Raising a lower bound with batches of operators: 5 electrons in 7 orbitals of the radical [BH2][Al][CH3]

The radical CH₅AlB (SMILES [BH2][Al][CH3]). Its heavy atoms lie in the xy plane. Bond lengths in Å: B–Al 1.95; Al–C 2.02. We keep 5 electrons in 7 localized ROHF/def2-SVP orbitals of the doublet, and freeze the other 24. Filled in the mean field: 1 = σ(Al–C), 2 = σ(B–Al). Half filled: 3 = π(B–Al). Empty: 4 = pz(Al), 5 = π*(B–Al), 6 = σ*(Al–C), 7 = σ*(B–Al).

Let a_p and b_p remove an up and a down electron from orbital p, and E_pq = a_p†a_q + b_p†b_q. Then H = Σ h_pq E_pq + ½ Σ (pq|rs) (E_pq E_rs − δ_qr E_ps) is defined by these rounded integrals, with h_pq = h_qp and (pq|rs) = (qp|rs) = (rs|pq). Any others are set to zero. That can drop small repulsion integrals, apart from their mean field, which we add to h. With that and the rounding, this H is only a model of the active space. Energies are in millihartree.
h11 = −1752, h22 = −1743, h33 = −1285, h44 = −1258, h55 = −1151, h66 = −1102, h77 = −1083, h12 = −38, h13 = 4, h16 = −12, h17 = 9, h23 = −1, h25 = −3, h26 = 2, h27 = −12, h35 = 35, h36 = −1, h56 = 10, h67 = 188
(11|11) = 561, (11|22) = 227, (11|33) = 205, (11|44) = 281, (11|55) = 228, (11|66) = 460, (11|77) = 219, (22|22) = 482, (22|33) = 341, (22|44) = 298, (22|55) = 332, (22|66) = 248, (22|77) = 431, (33|33) = 302, (33|44) = 245, (33|55) = 301, (33|66) = 217, (33|77) = 325, (44|44) = 315, (44|55) = 248, (44|66) = 282, (44|77) = 275, (55|55) = 326, (55|66) = 234, (55|77) = 338, (66|66) = 414, (66|77) = 233, (77|77) = 430
(12|12) = 5, (14|14) = 14, (15|15) = 9, (16|16) = 103, (17|17) = 9, (23|23) = 52, (24|24) = 30, (25|25) = 18, (26|26) = 14, (27|27) = 87, (34|34) = 9, (35|35) = 80, (36|36) = 7, (37|37) = 22, (45|45) = 10, (46|46) = 24, (47|47) = 26, (56|56) = 16, (57|57) = 29
(11|12) = 10, (11|13) = −5, (11|16) = −83, (11|17) = 41, (11|26) = 32, (11|27) = −31, (11|35) = −53, (11|56) = −7, (11|67) = −15, (22|12) = −17, (22|16) = 37, (22|17) = −26, (22|26) = −39, (22|27) = 46, (22|35) = 33, (22|67) = 5, (33|12) = −7, (33|16) = 27, (33|17) = −16, (33|26) = −18, (33|27) = 23, (33|35) = 31, (33|37) = −5, (44|12) = 9, (44|16) = 32, (44|27) = −33, (44|35) = −31, (44|67) = −7, (55|12) = −6, (55|16) = 26, (55|17) = −15, (55|26) = −9, (55|27) = 38, (55|35) = 44, (66|12) = 8, (66|16) = −60, (66|17) = 24, (66|26) = 23, (66|27) = −30, (66|35) = −46, (66|67) = −14, (77|12) = −16, (77|16) = 30, (77|17) = −27, (77|26) = −26, (77|27) = 72, (77|35) = 53
(12|16) = 8, (12|26) = 6, (12|27) = −15, (12|35) = −14, (13|15) = −5, (13|25) = −6, (13|37) = −5, (13|56) = −7, (14|24) = 13, (14|46) = 17, (14|47) = −11, (15|23) = −11, (15|25) = 5, (15|36) = −6, (15|56) = 11, (15|57) = −8, (16|17) = −14, (16|27) = −7, (16|35) = −6, (17|26) = 6, (17|27) = −11, (17|35) = −11, (23|35) = −7, (23|37) = −9, (23|56) = −12, (23|57) = 34, (24|46) = 15, (24|47) = −27, (25|36) = −5, (25|37) = 18, (25|56) = 9, (26|27) = −10, (26|35) = −14, (27|35) = 63, (27|67) = 5, (34|45) = −8, (35|67) = 6, (36|56) = −8, (37|56) = 8, (46|47) = −12, (56|57) = −8

E₀ is the lowest energy of this finite-basis H for 5 electrons with total spin 1/2. ⟨H⟩ is linear in the moments γ_pq = ⟨E_pq⟩ and Γ(pq|rs) = ⟨E_pq E_rs⟩ − δ_qr γ_ps, the spin-free one- and two-electron reduced density matrices (RDMs). As H is real, we can take the state to be real, with γ_pq = γ_qp and Γ(pq|rs) = Γ(rs|pq) = Γ(qp|sr). Minimizing ⟨H⟩ over all values of the moments that meet a chosen set of necessary conditions is a semidefinite program, and gives a lower bound (the variational 2-RDM method, or bootstrap).

Our operators are the excitations E_pq, the triplet excitations M_pq = √6 b_p†a_q, the singlet pairs S_pq = b_q a_p + b_p a_q, the triplet pairs T_pq = √6 a_q a_p, the hole pairs S† and T†, and c_p = √2 a_p and c†. The square roots only clear fractions. Averaging a state over all directions of its spin leaves γ and Γ unchanged, so we always do so, for trial states too. Then γ and Γ determine the averages of our operators' products, through ⟨a_p†a_q⟩ = γ_pq/2, ⟨a_p†b_r†b_s a_q⟩ = [2Γ(pq|rs) + Γ(ps|rq)]/6 and ⟨a_p†a_r†a_s a_q⟩ = [Γ(pq|rs) − Γ(ps|rq)]/6, and the same with a and b exchanged.

The N-representability conditions that we impose are:
- Sum rules, two for the number of electrons and one for the total spin: Σ γ_pp = 5, Σ_r Γ(pq|rr) = 4γ_pq and Σ Γ(pq|qp) = −4.
- The square O†O has ⟨O†O⟩ ≥ 0 for every real combination O of the operators in a chosen basis, so that their moment matrix ⟨A†B⟩ is positive semidefinite. It has a block for each type of operator, and the constant 1 counts as type E. Complete blocks give the P (S, T), Q (S†, T†) and G (E, M) conditions.

For a cubic operator O, the three-body terms cancel in the anticommutator {O†, O} = O†O + OO†, which we take as its square. So ⟨{O†, O}⟩ ≥ 0 is one more condition on the same moments (Erdahl). Cubic operators in the basis get blocks of their own, with entries ⟨{A†, B}⟩. The blocks Ec and Ma hold the products E_pq c_r (spin 1/2) and M_pq a_r (spin 3/2), and if complete they give the T2 condition. Sc and Ta hold S_pq c_r (spin 1/2) and T_pq a_r (spin 3/2), and give T1. Not all are independent, as S_pq c_r + S_qr c_p + S_rp c_q = 0.

This H is small enough to diagonalize, so we do that first. To make a trial state, we take the main kets of the exact lowest state, and optimize and round their amplitudes. This trial state, which we don't normalize, gives an upper bound. In its kets, pq creates the singlet pair a_p†b_q† + a_q†b_p†, pp creates a_p†b_p†, and a lone p creates a_p†.
ψ = 500|11 22 3⟩ − 45|22 66 3⟩ − 36|11 77 3⟩ − 24|11 27 5⟩ − 16|11 44 3⟩ + 15|11 26 5⟩ + 15|11 57 2⟩ + 12|22 67 3⟩ − 11|11 55 3⟩ + 9|11 67 3⟩ + 9|12 44 3⟩ − 8|11 37 2⟩ + 8|12 33 5⟩ − 7|12 77 3⟩ + 7|17 22 5⟩ + 6|11 25 6⟩ + 6|13 22 7⟩ − 6|17 26 3⟩ − 5|11 66 3⟩ − 5|22 77 3⟩ + 4|11 23 5⟩ + 4|11 26 3⟩ + 4|16 22 3⟩ − 4|22 44 3⟩ + 4|25 33 1⟩ − 3|11 27 3⟩ − 3|11 35 2⟩ − 3|11 44 5⟩ + 3|12 55 3⟩ − 3|12 66 3⟩ + 3|15 22 6⟩ + 3|22 37 1⟩ + 3|66 77 3⟩ + 2|11 77 5⟩ − 2|12 66 5⟩ + 2|17 44 3⟩ + 2|22 36 1⟩ − 2|22 55 3⟩ − 2|22 67 5⟩ − 2|26 44 3⟩ + 2|27 66 5⟩ + 2|44 66 3⟩ + |11 22 6⟩ − |11 66 5⟩ + |11 67 5⟩ − |15 67 2⟩ − |16 27 3⟩ − |22 33 5⟩ + |22 77 5⟩ − |25 66 1⟩ − |26 33 5⟩ + |37 66 2⟩ − |44 67 3⟩ + |55 66 3⟩ − |57 66 2⟩
Its energy is U ≈ −5322.832, and its correlation energy, counted from its first ket, is 29. The orbitals hold 1.98, 1.97, 0.99, 0.00, 0.01, 0.02 and 0.02 electrons, each rounded separately. By the gap we mean U minus the lower bound, and by a gain or loss a rise or fall of the lower bound. We also use E₀ to judge our progress and decide when to stop.

We start with every linear and quadratic operator in the basis. The bound is then −5330.04.

For a large molecule, one solve for each operator is too slow, so here we add batches of up to 7. A candidate is an operator or small group that would give its block a negative eigenvalue at the minimizer, and its square is that of the lowest eigenvector. In each round we shortlist up to 80 candidates, by cheap estimates that use ψ. Choices are made before rounding, and ties or very near ties are broken arbitrarily. Gains, losses and computed bounds follow from the rounded gaps, so a very small gain or loss shows as zero. Moments, matrix entries, weights and other diagnostics are each rounded from unrounded values, so they can disagree in the last digits, or show as zero when small. Numbers are computed in floating point unless they are called proved. Proved bounds are rounded outwards, and the windows between them come from the printed numbers, as do percentages. By the minimizer we mean the optimal moments, taken near their analytic centre if they aren't unique.

If a square averages to −v at the minimizer, forcing it up to zero should raise the bound by about kv²/2, where k is its stiffness. A new operator often gains more than that, since it allows other squares too. One extra solve gives the stiffness of every square: 1/k = gᵀ(∇²Φ)⁻¹g, where g is the gradient of that average with respect to the independent moments, and Φ = −μ Σ log det is the interior-point solver's barrier, summed over the blocks and scalar inequalities, at the central path's point with μ = gap/200.

Candidates can overlap, if they push the minimizer the same way. With C_ij = g_iᵀ(∇²Φ)⁻¹g_j, the overlap of two is C_ij/√(C_ii C_jj), and a batch's joint estimate is the maximum of w·v − wᵀCw/2 over weights w ≥ 0. We fill batches in several ways: by violation per operator, by estimate per operator, by whatever adds most to the joint estimate per operator, and by estimate within each of the two most promising blocks, if that gives a full batch that is new. To offset the factors √6, we divide the violations in blocks Ma and Ta by 1.5 before comparing them. We then solve again for each batch and keep the best. The gains of single candidates and pairs are shown only for comparison, and the pairs are mostly those with the lowest and highest overlaps.

The dual solution is a certificate: it writes ⟨H⟩ as the bound plus nonnegative terms, such as weighted squares. A term's slack is its value in ψ, so the slacks add up to the gap and show where the bound, or ψ, falls short. In a tight certificate, an operator's square can therefore have a large weight only if the operator nearly annihilates ψ. A certificate's split into squares isn't unique, so squares that we quote in different places can come from different splits.

Round 1. The gap is 7.21.
The off-diagonal moments that lower the minimizer's energy most, relative to ψ, are Γ(16|16) = −0.201 (−0.177 in ψ; coefficient 103 in ⟨H⟩, counting every term with this moment), Γ(27|27) = −0.160 (−0.141 in ψ; coefficient 87 in ⟨H⟩) and Γ(22|35) = −0.021 (−0.002 in ψ; coefficient 66 in ⟨H⟩).
The candidates in any of the batches:
add | lowest eigenvector of the enlarged matrix | eigenvalue −v | eigenvector's square in ψ | k | kv²/2 | gain
E21c6, E44c6 | E21c6 + 0.3 E44c6 | −0.010 | 0.011 | 1600 | 0.08 | 0.12
E26c1, E53c1 | E26c1 − 0.08 E53c1 | −0.011 | 0.012 | 2100 | 0.13 | 0.16
E36c1 | E36c1 | −0.012 | 0.0079 | 840 | 0.06 | 0.06
M11a3, M12a3, M21a3, M22a3 | 0.7 M11a3 + 0.5 M21a3 + 0.4 M12a3 + 0.3 M22a3 | −0.014 | 0.019 | 640 | 0.06 | 0.12
M12a6, M21a6, M76a7 | 0.9 M21a6 + 0.3 M12a6 + 0.2 M76a7 | −0.015 | 0.0075 | 2100 | 0.24 | 0.34
S36c1 | S36c1 | −0.0078 | 0.0052 | 960 | 0.03 | 0.03
T16a7 | T16a7 | −0.013 | 0.0041 | 2500 | 0.21 | 0.33
Some pairs of them:
one | other | overlap | gain from both
E21c6, E44c6 | T16a7 | 0.45 | 0.34
E36c1 | S36c1 | 0.73 | 0.06
M11a3, M12a3, M21a3, M22a3 | M12a6, M21a6, M76a7 | −0.10 | 0.46
The batches:
filled by | candidates | sum of estimates | joint estimate | gain
most violated | E36c1; T16a7; S36c1; E26c1, E53c1; E21c6, E44c6 | 0.51 | 0.28 | 0.42
highest estimates | T16a7; M12a6, M21a6, M76a7; E36c1; E26c1, E53c1 | 0.64 | 0.42 | 0.53
best joint estimate | T16a7; M12a6, M21a6, M76a7; E36c1; E26c1, E53c1 | 0.64 | 0.42 | 0.53
block Ma only | M12a6, M21a6, M76a7; M11a3, M12a3, M21a3, M22a3 | 0.30 | 0.33 | 0.46
We keep E26c1, E36c1, E53c1, M12a6, M21a6, M76a7 and T16a7. To see why E26c1 and E53c1 go together, note that E26c1|11 26 5⟩ = 2 E53c1|11 22 3⟩ and E26c1|11 25 6⟩ = −E53c1|11 22 3⟩. In ψ, |11 26 5⟩, |11 25 6⟩ and |11 22 3⟩ have amplitudes 15, 6 and 500, so they cancel in E26c1 − 0.048 E53c1. Its square averages to 0.010 in ψ, against 0.015 for E26c1 alone. The new certificate has E53c1 in the square of E26c1 + 0.16 E36c1 − 0.08 E53c1, with weight 7.8.

Round 2. The gap is 6.68.
Terms with most slack, taking at most one from each block: the square of E27 + 0.7 E77 + 0.63 E22 − 0.61 E23 + … with weight 64 has 0.7; the square of M22 + 0.92 M77 − 0.45 M67 − 0.42 M44 + … with weight 21 has 0.6; the square of S37 + 0.49 S56 − 0.35 S57 + 0.27 S15 + … with weight 30 has 0.43.
The candidates in any of the batches:
add | eigenvector | −v | in ψ | k | kv²/2 | gain
E12c6, E16c2 | E26c1 + 0.2 E12c6 + 0.2 E16c2 − 0.08 E53c1 + … | −0.0033 | 0.010 | 6000 | 0.03 | 0.04
E22c2, E23c3, E27c1, E33c2 | 0.7 E23c3 − 0.5 E33c2 + 0.5 E22c2 − 0.3 E26c1 + … | −0.018 | 0.015 | 1300 | 0.21 | 0.32
E22c2, E23c3, E33c2 | 0.7 E23c3 − 0.5 E33c2 + 0.5 E22c2 − 0.2 E26c1 + … | −0.016 | 0.014 | 1200 | 0.15 | 0.25
E36c2 | 0.9 E36c1 + 0.4 E36c2 + … | −0.0030 | 0.012 | 890 | <0.01 | 0.02
E37c6 | E36c1 + 0.05 E37c6 + … | −0.0042 | 0.011 | 1000 | 0.01 | 0.02
E56c1 | 0.9 E36c1 + 0.5 E56c1 + 0.04 E26c1 + … | −0.0032 | 0.0072 | 930 | <0.01 | 0.01
E76c6 | E26c1 − 0.2 E76c6 − 0.08 E53c1 + … | −0.0025 | 0.010 | 6700 | 0.02 | 0.03
M11a6 | 0.9 M21a6 + 0.4 M11a6 + 0.3 M12a6 + 0.2 M76a7 | −0.0027 | 0.0085 | 4200 | 0.02 | 0.05
M22a6, M22a7, M55a7 | 0.8 M22a7 − 0.4 M22a6 − 0.3 M55a7 − 0.2 M21a6 + … | −0.012 | 0.0090 | 2700 | 0.19 | 0.24
M22a7 | 0.8 M22a7 − 0.4 M76a7 − 0.3 M21a6 − 0.3 M12a6 | −0.0047 | 0.013 | 2900 | 0.03 | 0.07
M26a7 | 0.9 M21a6 + 0.3 M76a7 + 0.3 M12a6 + 0.017 M26a7 | −0.0016 | 0.0075 | 12000 | 0.02 | 0.04
M55a6 | 0.9 M21a6 + 0.4 M76a7 + 0.2 M12a6 − 0.2 M55a6 | −0.0018 | 0.0077 | 8400 | 0.01 | 0.04
M66a7 | 0.7 M66a7 + 0.5 M21a6 + 0.4 M76a7 + 0.3 M12a6 | −0.0042 | 0.0039 | 4000 | 0.04 | 0.07
Some pairs of them:
one | other | overlap | gain from both
E12c6, E16c2 | E22c2, E23c3, E27c1, E33c2 | 0.06 | 0.39
E12c6, E16c2 | E76c6 | 0.79 | 0.09
E22c2, E23c3, E33c2 | M26a7 | −0.07 | 0.30
E36c2 | E37c6 | 0.87 | 0.04
The batches:
filled by | candidates | sum of estimates | joint estimate | gain
most violated | E22c2, E23c3, E33c2; E37c6; M22a7; E56c1; E36c2 | 0.19 | 0.18 | 0.34
highest estimates | M22a6, M22a7, M55a7; E22c2, E23c3, E27c1, E33c2 | 0.40 | 0.36 | 0.53
best joint estimate | M22a6, M22a7, M55a7; E22c2, E23c3, E27c1, E33c2 | 0.40 | 0.36 | 0.53
block Ec only | E22c2, E23c3, E27c1, E33c2; E76c6; E12c6, E16c2 | 0.26 | 0.24 | 0.44
block Ma only | M22a6, M22a7, M55a7; M66a7; M11a6; M26a7; M55a6 | 0.28 | 0.23 | 0.44
We keep E22c2, E23c3, E27c1, E33c2, M22a6, M22a7 and M55a7. Note that E22c2|11 22 3⟩ = E33c2|11 22 3⟩. So this ket of ψ is annihilated by E22c2 − E33c2. Its square averages to 0.030 in ψ, against 2.0 for E22c2 alone. The new certificate has E33c2 in the square of E26c1 − 0.82 E23c3 + 0.5 E33c2 − 0.5 E22c2 + …, with weight 14, and its cross terms with E33c2 supply 24 of the coefficient 52 of Γ(23|23) in ⟨H⟩.

Round 3. The gap is 6.15.
Slack in each block or other part of the certificate, leaving out any that rounds to zero: E 2.0, M 1.4, S 1.0, S† 0.3, T 0.5, Ec 0.4, Ma 0.5, Ta 0.1.
The candidates in any of the batches:
add | eigenvector | −v | in ψ | k | kv²/2 | gain
E12c6, E16c2 | 0.8 E26c1 − 0.4 E23c3 − 0.2 E22c2 + 0.2 E33c2 + … | −0.0024 | 0.010 | 11000 | 0.03 | 0.07
E35c1 | 0.8 E26c1 − 0.4 E23c3 − 0.3 E27c1 + 0.2 E35c1 + … | −0.0024 | 0.0094 | 5700 | 0.02 | 0.05
E37c6 | E36c1 + 0.05 E37c6 + … | −0.0042 | 0.011 | 770 | 0.01 | 0.02
E57c1 | E36c1 − 0.2 E57c1 + 0.04 E26c1 − 0.04 E23c3 + … | −0.0027 | 0.0088 | 880 | <0.01 | 0.01
E62c1 | 0.8 E26c1 − 0.4 E23c3 + 0.3 E33c2 + 0.02 E62c1 + … | −0.0014 | 0.012 | 17000 | 0.02 | 0.04
E71c1 | 0.8 E26c1 − 0.4 E23c3 + 0.3 E33c2 + 0.03 E71c1 + … | −0.0014 | 0.011 | 19000 | 0.02 | 0.05
E72c1 | 0.8 E26c1 − 0.4 E27c1 − 0.4 E23c3 − 0.05 E72c1 + … | −0.0047 | 0.0095 | 10000 | 0.11 | 0.14
E76c6 | 0.8 E26c1 − 0.4 E23c3 + 0.2 E33c2 − 0.2 E76c6 + … | −0.0013 | 0.010 | 18000 | 0.02 | 0.04
M11a3, M12a3, M21a3 | 0.8 M11a3 + 0.5 M21a3 + 0.3 M12a3 + … | −0.015 | 0.019 | 430 | 0.05 | 0.08
M11a3, M21a3 | 0.9 M11a3 + 0.5 M21a3 + … | −0.0081 | 0.018 | 400 | 0.01 | 0.02
M21a2 | 0.9 M21a6 + 0.3 M21a2 + 0.2 M76a7 + 0.2 M12a6 + … | −0.0032 | 0.0083 | 3400 | 0.02 | 0.05
M26a7 | 0.8 M21a6 + 0.4 M22a7 − 0.4 M55a7 + 0.019 M26a7 + … | −0.0019 | 0.0055 | 9400 | 0.02 | 0.05
M51a3 | 0.9 M21a6 − 0.3 M22a7 + 0.3 M12a6 + 0.03 M51a3 + … | −0.0024 | 0.0095 | 14000 | 0.04 | 0.08
M52a3 | 0.8 M22a7 − 0.4 M22a6 − 0.3 M21a6 − 0.05 M52a3 + … | −0.0061 | 0.014 | 4600 | 0.09 | 0.17
M53a6 | 0.5 M55a7 − 0.5 M22a7 − 0.5 M21a6 − 0.2 M53a6 + … | −0.0021 | 0.0067 | 7500 | 0.02 | 0.05
M55a6 | 0.6 M22a7 − 0.5 M21a6 − 0.3 M55a7 + 0.3 M55a6 + … | −0.0031 | 0.0082 | 8500 | 0.04 | 0.08
M66a7 | 0.7 M66a7 + 0.5 M21a6 + 0.3 M76a7 + 0.3 M12a6 + … | −0.0035 | 0.0055 | 4300 | 0.03 | 0.07
Some pairs of them:
one | other | overlap | gain from both
E37c6 | E57c1 | 0.93 | 0.03
E37c6 | E71c1 | 0.02 | 0.06
E71c1 | E76c6 | 0.97 | 0.05
M21a2 | M66a7 | −0.14 | 0.13
The batches:
filled by | candidates | sum of estimates | joint estimate | gain
most violated | E72c1; E37c6; M52a3; M11a3, M12a3, M21a3; E57c1 | 0.26 | 0.25 | 0.40
highest estimates | E72c1; M52a3; M55a6; M51a3; M66a7; E71c1; M21a2 | 0.35 | 0.26 | 0.63
best joint estimate | E72c1; M52a3; M55a6; M21a2; M66a7; M11a3, M21a3 | 0.30 | 0.28 | 0.49
block Ma only | M52a3; M55a6; M51a3; M66a7; M21a2; M26a7; M53a6 | 0.26 | 0.14 | 0.54
block Ec only | E72c1; E71c1; E35c1; E12c6, E16c2; E76c6; E62c1 | 0.22 | 0.11 | 0.28
We keep E71c1, E72c1, M21a2, M51a3, M52a3, M55a6 and M66a7. The new certificate has E72c1 in the square of E26c1 − 0.58 E23c3 − 0.5 E27c1 − 0.05 E72c1 + …, with weight 27, and its cross terms with E72c1 supply −5.8 of the coefficient −20 of Γ(26|27) in ⟨H⟩.

Round 4. The gap is 5.52.
The candidates in any of the batches:
add | eigenvector | −v | in ψ | k | kv²/2 | gain
E17c2 | 0.6 E26c1 − 0.5 E23c3 − 0.4 E27c1 − 0.3 E17c2 + … | −0.0013 | 0.010 | 11000 | 0.01 | 0.04
E33c1 | 0.8 E26c1 − 0.4 E23c3 − 0.3 E27c1 − 0.022 E33c1 + … | −0.00090 | 0.0076 | 15000 | 0.01 | 0.03
E37c6 | E36c1 + 0.04 E37c6 + … | −0.0032 | 0.010 | 660 | <0.01 | 0.01
E44c6 | 0.8 E26c1 − 0.4 E23c3 − 0.4 E27c1 − 0.1 E44c6 + … | −0.00072 | 0.0071 | 33000 | 0.01 | 0.03
E56c5 | 0.8 E26c1 − 0.4 E27c1 − 0.4 E23c3 + 0.2 E56c5 + … | −0.0010 | 0.0083 | 30000 | 0.02 | 0.04
E62c1 | 0.8 E26c1 − 0.4 E27c1 − 0.3 E23c3 + 0.022 E62c1 + … | −0.0017 | 0.0068 | 21000 | 0.03 | 0.07
E75c3 | 0.6 E26c1 − 0.6 E23c3 + 0.3 E33c2 − 0.2 E75c3 + … | −0.0013 | 0.0087 | 16000 | 0.01 | 0.05
E76c7 | 0.8 E26c1 − 0.4 E27c1 − 0.3 E23c3 − 0.2 E76c7 + … | −0.0011 | 0.0064 | 33000 | 0.02 | 0.05
M11a3, M12a3, M21a3 | 0.8 M11a3 + 0.5 M21a3 + 0.2 M12a3 + … | −0.015 | 0.017 | 340 | 0.04 | 0.06
M11a6 | 0.8 M21a6 + 0.5 M11a6 + 0.2 M12a6 + 0.1 M21a2 + … | −0.0033 | 0.0083 | 2600 | 0.01 | 0.03
M11a7 | 0.7 M22a7 − 0.5 M11a7 − 0.3 M55a7 − 0.2 M22a6 + … | −0.0028 | 0.0093 | 1900 | 0.01 | 0.03
M12a7, M21a7 | 0.5 M12a7 − 0.5 M21a6 − 0.4 M66a7 − 0.3 M76a7 + … | −0.0042 | 0.0089 | 4500 | 0.04 | 0.13
M32a3 | 0.9 M22a7 − 0.3 M22a6 − 0.3 M55a7 + 0.03 M32a3 + … | −0.0028 | 0.010 | 5500 | 0.02 | 0.07
M32a5 | 0.8 M22a7 − 0.3 M22a6 − 0.3 M21a6 − 0.2 M32a5 + … | −0.0022 | 0.012 | 5700 | 0.01 | 0.06
M53a6 | 0.6 M21a6 + 0.5 M66a7 + 0.4 M76a7 + 0.2 M53a6 + … | −0.0035 | 0.0061 | 6300 | 0.04 | 0.09
S36c1, S37c1 | S36c1 − 0.3 S37c1 | −0.0047 | 0.0061 | 440 | <0.01 | 0.01
Some pairs of them:
one | other | overlap | gain from both
E44c6 | E76c7 | 0.82 | 0.10
E44c6 | S36c1, S37c1 | 0.04 | 0.05
E56c5 | E76c7 | 0.76 | 0.09
M11a6 | M12a7, M21a7 | −0.18 | 0.22
The batches:
filled by | candidates | sum of estimates | joint estimate | gain
most violated | M11a3, M12a3, M21a3; E37c6; S36c1, S37c1; M53a6 | 0.08 | 0.07 | 0.12
highest estimates | M53a6; E62c1; M32a3; E76c7; M12a7, M21a7; E56c5 | 0.17 | 0.11 | 0.53
best joint estimate | M53a6; E62c1; M32a3; M12a7, M21a7; M11a6; E75c3 | 0.15 | 0.14 | 0.60
block Ma only | M53a6; M32a3; M12a7, M21a7; M32a5; M11a6; M11a7 | 0.13 | 0.11 | 0.58
block Ec only | E62c1; E76c7; E56c5; E75c3; E17c2; E44c6; E33c1 | 0.11 | 0.04 | 0.30
We keep E62c1, E75c3, M11a6, M12a7, M21a7, M32a3 and M53a6.

Round 5. The gap is 4.92.
Terms with most slack: the square of M21a6 + 0.6 M76a7 − 0.58 M22a7 − 0.54 M12a7 + … with weight 27 has 0.5; the square of E27 + 0.65 E77 + 0.61 E35 − 0.8 + … with weight 122 has 0.5.
Off the diagonal, the energy is lowered most by Γ(27|27) = −0.157 (−0.141 in ψ; coefficient 87 in ⟨H⟩), Γ(22|35) = −0.023 (−0.002 in ψ; coefficient 66 in ⟨H⟩) and Γ(16|16) = −0.190 (−0.177 in ψ; coefficient 103 in ⟨H⟩).
The candidates in any of the batches:
add | eigenvector | −v | in ψ | k | kv²/2 | gain
E21c6, E22c1, E33c1 | 0.5 E26c1 − 0.5 E23c3 − 0.5 E21c6 − 0.3 E27c1 + … | −0.0037 | 0.010 | 2800 | 0.02 | 0.07
E21c7 | 0.7 E26c1 − 0.5 E23c3 − 0.3 E27c1 + 0.1 E21c7 + … | −0.00081 | 0.0083 | 35000 | 0.01 | 0.03
E35c7 | 0.6 E23c3 − 0.5 E26c1 − 0.4 E33c2 − 0.024 E35c7 + … | −0.00087 | 0.0076 | 18000 | 0.01 | 0.03
E36c2 | E36c1 + 0.3 E36c2 − 0.05 E23c3 − 0.04 E22c2 + … | −0.0024 | 0.011 | 620 | <0.01 | 0.01
E37c6 | E36c1 + 0.04 E37c6 + … | −0.0026 | 0.0093 | 640 | <0.01 | 0.01
E56c5 | 0.7 E26c1 − 0.4 E23c3 − 0.4 E27c1 + 0.1 E56c5 + … | −0.00064 | 0.0071 | 40000 | 0.01 | 0.03
E76c7 | 0.8 E26c1 − 0.4 E27c1 − 0.3 E23c3 − 0.2 E76c7 + … | −0.0012 | 0.0054 | 36000 | 0.03 | 0.05
M11a7 | 0.6 M11a7 − 0.5 M22a7 + 0.5 M55a7 − 0.2 M66a7 + … | −0.0040 | 0.010 | 1700 | 0.01 | 0.04
M26a7 | 0.6 M21a6 + 0.5 M22a7 − 0.4 M66a7 + 0.022 M26a7 + … | −0.0025 | 0.0052 | 8300 | 0.03 | 0.06
M31a5 | 0.6 M21a6 − 0.4 M22a7 + 0.4 M11a6 + 0.2 M31a5 + … | −0.0012 | 0.0086 | 15000 | 0.01 | 0.04
M31a6, M51a6, M56a7 | 0.7 M56a7 + 0.5 M51a6 + 0.4 M31a6 + 0.2 M21a6 + … | −0.0083 | 0.0085 | 1100 | 0.04 | 0.05
M53a7 | 0.7 M66a7 − 0.4 M12a7 + 0.3 M76a7 + 0.3 M53a7 + … | −0.0032 | 0.0076 | 4800 | 0.02 | 0.05
M56a7 | 0.9 M56a7 + 0.4 M21a6 − 0.1 M22a7 − 0.1 M55a6 + … | −0.0039 | 0.012 | 1000 | 0.01 | 0.01
M61a2 | 0.7 M12a7 − 0.4 M12a6 − 0.3 M11a6 − 0.06 M61a2 + … | −0.0085 | 0.016 | 1400 | 0.05 | 0.13
M71a2 | 0.6 M21a6 − 0.5 M22a7 − 0.3 M21a7 + 0.04 M71a2 + … | −0.0040 | 0.0070 | 10000 | 0.08 | 0.15
S36c1 | S36c1 | −0.0024 | 0.0052 | 470 | <0.01 | 0.00
Some pairs of them:
one | other | overlap | gain from both
E21c7 | M31a5 | 0.02 | 0.07
E36c2 | E37c6 | 0.94 | 0.02
E36c2 | S36c1 | 0.78 | 0.01
E37c6 | M31a6, M51a6, M56a7 | −0.12 | 0.06
The batches:
filled by | candidates | sum of estimates | joint estimate | gain
most violated | M61a2; M71a2; M11a7; E37c6; M56a7; E36c2; S36c1 | 0.15 | 0.15 | 0.32
highest estimates | M71a2; M61a2; E76c7; M26a7; M53a7; M11a7; E21c7 | 0.23 | 0.20 | 0.46
best joint estimate | M71a2; M61a2; E76c7; M26a7; M31a6, M51a6, M56a7 | 0.23 | 0.22 | 0.39
block Ma only | M71a2; M61a2; M26a7; M53a7; M11a7; M31a5; M56a7 | 0.21 | 0.17 | 0.45
block Ec only | E76c7; E21c7; E56c5; E35c7; E21c6, E22c1, E33c1 | 0.08 | 0.04 | 0.22
We keep E21c7, E76c7, M11a7, M26a7, M53a7, M61a2 and M71a2. Since E21c7 takes an electron from the nearly empty σ*(B–Al), and its adjoint puts an electron into the nearly full σ(Al–C), both nearly annihilate ψ, and its square averages to only 0.072 there. The new certificate has E21c7 in the square of E26c1 − 0.77 E23c3 − 0.42 E27c1 + 0.11 E21c7 + …, with weight 22, and its cross terms with E21c7 supply 1.9 of the coefficient 5 of Γ(12|21) in ⟨H⟩.

With 35 operators added, the bound is −5327.29 and the gap is 4.46. We stop here, because none of the batches that we try next would close even a twentieth of the gap.

Gains from completing one block: Ma → 1.57; Sc → 1.40; Ta → 0.00.
Completing every cubic block would leave a gap of 0.994.

Call an orbital full if it holds over 1.5 electrons in ψ, empty if under 0.5, and otherwise half-full. This is what the bound loses when a whole class of operators is taken out of the basis, leaving aside the constant and any linear operators:
block | takes electrons from | puts them into | operators | loss
Ec | empty, full | full | 3 | 0.33
Ec | full, full | full | 1 | 0.32
Ec | half-full, half-full | full | 1 | 0.42
Ec | full, half-full | half-full | 1 | 0.33
Ec | empty, full | half-full | 1 | 0.00
Ec | full, half-full | empty | 1 | 0.35
Ec | full, full | empty | 3 | 0.22
Ec | empty, half-full | empty | 1 | 0.06
Ec | empty, empty | empty | 1 | 0.04
Ma | empty, full | full | 8 | 1.54
Ma | full, full | full | 1 | 0.15
Ma | empty, empty | full | 1 | 0.05
Ma | full, half-full | half-full | 1 | 0.18
Ma | full, half-full | empty | 2 | 0.38
Ma | empty, half-full | empty | 2 | 0.14
Ma | empty, empty | empty | 4 | 0.42
Ma | full, full | empty | 2 | 0.25
Ta | empty, empty, full | – | 1 | 0.00

The sum-of-squares certificate for the conditions that we chose, rounded to rational numbers and verified in exact arithmetic, proves E₀ ≥ −5327.30. These are some of its main squares:
weight | operator | slack
220 | E27 + 0.34 E77 + 0.32 E35 − 0.66 + … | 0.33
61 | M16 + 0.2 M17 + 0.18 M27 − 0.12 M44 + … | 0.13
41 | M21a6 + 0.35 M76a7 − 0.34 M21a7 + 0.32 M11a6 + … | 0.23
22 | E26c1 − 0.77 E23c3 − 0.42 E27c1 + 0.4 E33c2 + … | 0.33
19 | M66a7 + 0.63 M76a7 − 0.6 M12a7 + 0.32 M12a6 + … | 0.22
15 | M22a7 − 0.66 M55a7 − 0.38 M11a7 − 0.36 M22a6 + … | 0.20
Since M12a7 puts an electron into the nearly full σ(Al–C), and its adjoint puts an electron into the nearly full σ(B–Al), both nearly annihilate ψ, and its square averages to only 0.024 there.

With the trial state, we have proved −5327.30 ≤ E₀ ≤ −5322.83, a window of 4.47, or 15% of ψ's correlation energy. Our earlier diagonalization gave E₀ ≈ −5323.00, so the lower bound is off by 4.30 and the upper by 0.17.